The Neumann gap of a polyomino of 16 squares

· A B C ·
· D E F G
· H I J ·
K L M N ·
O · P · ·

With ∂ψ/∂n = 0 on the boundary of these 16 unit squares, the continuum −∇² has λ₁ = 0. Bound λ₂. Where does the comparison with a graph lose?

Bounds are rounded outwards (lower ones down, upper ones up). Widths come from the printed bounds.

Let m be the mean of ψ on a square. Over adjacent pairs, Σ(m − m′)² ≤ ∫|∇ψ|², and the variance within the squares is at most ∫|∇ψ|²/π². Adding the variances between and within them gives 1/λ₂ ≤ 1/a + 1/π², where a is the gap of the squares' graph Laplacian.

Dropping AD, CF, DH, FJ, LM and MN leaves a tree. Join every pair of squares by its path. By Cauchy–Schwarz, 16/a is at most the largest total length of the paths through one link.

link | smaller side | sizes | each side's summed distances to it | total length
EI | ABCDEFG | 7, 9 | 9, 16 | 7×9 + 9×9 + 7×16 = 256
HI | HKLO | 4, 12 | 6, 22 | 4×12 + 12×6 + 4×22 = 208
HL | KLO | 3, 13 | 3, 34 | 3×13 + 13×3 + 3×34 = 180
BE | ABC | 3, 13 | 2, 29 | 3×13 + 13×2 + 3×29 = 152
KL | KO | 2, 14 | 1, 47 | 2×14 + 14×1 + 2×47 = 136
EF | FG | 2, 14 | 1, 31 | 2×14 + 14×1 + 2×31 = 104
IJ | JN | 2, 14 | 1, 29 | 2×14 + 14×1 + 2×29 = 100
IM | MP | 2, 14 | 1, 29 | 2×14 + 14×1 + 2×29 = 100
KO | O | 1, 15 | 0, 61 | 15 + 61 = 76
FG | G | 1, 15 | 0, 45 | 15 + 45 = 60
AB | A | 1, 15 | 0, 43 | 15 + 43 = 58
BC | C | 1, 15 | 0, 43 | 15 + 43 = 58
JN | N | 1, 15 | 0, 43 | 15 + 43 = 58
MP | P | 1, 15 | 0, 43 | 15 + 43 = 58
DE | D | 1, 15 | 0, 33 | 15 + 33 = 48

So a ≥ 1/16 and λ₂ ≥ 0.0621. The full Laplacian has the diagonal (2, 3, 2, 3, 4, 4, 1, 3, 4, 3, 2, 3, 4, 2, 1, 1). With 0.249 taken off it, the pivots are 1.75, 2.18, 1.29, 1.98, 2.20, 1.94, 0.236, 1.50, 0.034, −325, 1.75, 2.08, 3.53, 1.59, 0.0076, 0.114. Only J's is negative, so a > 0.249 and λ₂ ≥ 0.242. From above, try a bilinear ψ with these corner values:

  · −10 −10 −11 −12   ·
  ·  −7  −8 −10 −11 −11
  ·  −1  −2  −5  −8 −12
 20  11   5   0  −1   ·
 21  18   8   4   1   ·
 23  24   7   7   ·   ·

Summed from A to P, ∫|∇ψ|² = (40 + 28 + 12 + 222 + 220 + 124 + 46 + 640 + 316 + 244 + 348 + 550 + 196 + 82 + 118 + 46)/6 = 1616/3, ∫ψ² = (2776 + 3436 + 4362 + 840 + 1516 + 2662 + 3988 + 694 + 166 + 562 + 11190 + 4240 + 748 + 76 + 16696 + 1540)/36 = 13873/9 and ∫ψ = 5/4. Without its mean, ψ gives λ₂ ≤ 0.350. On triangles of diameter h, Crouzeix–Raviart elements with Liu's correction, and conforming linear ones, give these lower and upper bounds:

h | edges | lower | upper | width/upper | time
1 | 107 | 0.279 | 0.351 | 21% | 10 ms
1/2 | 406 | 0.298 | 0.327 | 8.9% | 20 ms
1/4 | 1580 | 0.306 | 0.318 | 3.8% | 50 ms
1/8 | 6232 | 0.3094 | 0.3137 | 1.4% | 0.3 s (also bounding λ₃ to λ₆)

Test each step on an accurate normalized trial state, of energy 0.3115 (uncertified). Its Σ(m − m′)² is 0.253, which is 81% of that energy. Its means carry 97.7% of the norm, and their Rayleigh quotient on the graph is 0.259, against a ≈ 0.250. The largest jumps in m are 0.22 at KL, 0.19 at HL, 0.17 at DH and 0.15 at LM.